Slicing a valley into transverse oscillators

(a) A particle in two dimensions has H = −∇² + V with V = x⁴ + 3x² + 16(y − x²/4)² (ħ²/2m = 1). E₀ is its lowest energy. Bound E₀ from below by solving for y at fixed x, and from above by a trial state.
(b) As in (a), with V = x⁴ + 3x² + 16(y − x²)².

Bounds are rounded outwards (lower ones down, upper ones up). Gaps and percentages come from the rounded numbers as printed.

(a) At fixed x the y oscillator has energy at least 4. So E₀ is at least the lowest level of a particle on the line, for which now V = x⁴ + 3x² + 4. Its ground state is even, so work on x > 0. For real W(x), integrating ‖ψ′ + Wψ‖² by parts gives H = A†A + U, with A = d/dx + W and U = V + W′ − W² (W(0) = 0 leaves no boundary term). As A†A ≥ 0, E₀ ≥ inf U, and a number lies under U if the difference can be written with no negative term.

With W = ax, U = x⁴ + (3 − a²)x² + a + 4, and inf U is largest near a = 1.88. For W = 9x/5,
  W′ = 9/5 and W² = 81x²/25
  U = x⁴ − 6x²/25 + 29/5
  U − 3616/625 = x⁴ − 6x²/25 + 9/625 = (x² − 3/25)² ≥ 0
so E₀ ≥ 3616/625 > 5.785.

With W = bx² + ax, U = (1 − b²)x⁴ − 2abx³ + (3 − a²)x² + 2bx + a + 4, and inf U is largest near a = 1.87 and b = 0.177. For W = x²/8 + 15x/8,
  W′ = x/4 + 15/8 and W² = x⁴/64 + 15x³/32 + 225x²/64
  U = 63x⁴/64 − 15x³/32 − 33x²/64 + x/4 + 47/8
  U − 117/20 = 63x⁴/64 − 15x³/32 − 33x²/64 + x/4 + 1/40 = x(x − 2/3)²(63x/64 + 27/32) + (5/32)(x − 2/5)² + x²/64 ≥ 0
so E₀ ≥ 117/20 = 5.85.

Upper bound, in the plane. Under ψ², let x and y − κx²/4 be independent Gaussians with variances α and β, and means 0. The Gaussian has ⟨H⟩ = 1/(4α) + 1/(4β) + ακ²/(16β) + 3α² + 3α + 16β + 3α²(1 − κ)², and α = 7/32, β = 1/8 and κ = 9/16 give E₀ ≤ 8/7 + 2 + 567/16384 + 819/1024 + 2 + 7203/262144 < 6.005.

So 5.850 ≤ E₀ ≤ 6.005, a gap of 2.6% of the zero-point energy. Numerically (uncertified) E₀ ≈ 5.9854. On the same scale the lower bounds 5.785 and 5.850 miss it by 3.3% and 2.3%, and the upper by 0.33%. The problem on the line has its level near 5.9305, so slicing causes 41% of the best lower bound's miss.

(b) At fixed x the y oscillator has energy at least 4. So E₀ is at least the lowest level of a particle on the line, for which now V = x⁴ + 3x² + 4.

With W = ax, U = x⁴ + (3 − a²)x² + a + 4, and inf U is largest near a = 1.88. For W = 2x,
  W′ = 2 and W² = 4x²
  U = x⁴ − x² + 6
  U − 23/4 = x⁴ − x² + 1/4 = (x² − 1/2)² ≥ 0
so E₀ ≥ 23/4 = 5.75.

With W = bx² + ax, U = (1 − b²)x⁴ − 2abx³ + (3 − a²)x² + 2bx + a + 4, and inf U is largest near a = 1.87 and b = 0.177. For W = 3x²/10 + 9x/5,
  W′ = 3x/5 + 9/5 and W² = 9x⁴/100 + 27x³/25 + 81x²/25
  U = 91x⁴/100 − 27x³/25 − 6x²/25 + 3x/5 + 29/5
  U − 29/5 = 91x⁴/100 − 27x³/25 − 6x²/25 + 3x/5 = x(x − 1)²(91x/100 + 3/5) + 7x³/50 + x²/20 ≥ 0
so E₀ ≥ 29/5 = 5.8.

Upper bound, in the plane. Under ψ², let x and y − κx² be independent Gaussians with variances α and β, and means 0. The Gaussian has ⟨H⟩ = 1/(4α) + 1/(4β) + ακ²/β + 3α² + 3α + 16β + 48α²(1 − κ)², and α = 1/6, β = 1/8 and κ = 1/2 give E₀ ≤ 3/2 + 2 + 1/3 + 7/12 + 2 + 1/3 = 27/4 = 6.75.

So 5.80 ≤ E₀ ≤ 6.75, a gap of 14% of the zero-point energy. Numerically (uncertified) E₀ ≈ 6.580. On the same scale the lower bounds 5.75 and 5.80 miss it by 13% and 12%, and the upper by 2.6%. The problem on the line has its level near 5.931, so slicing causes 83% of the best lower bound's miss.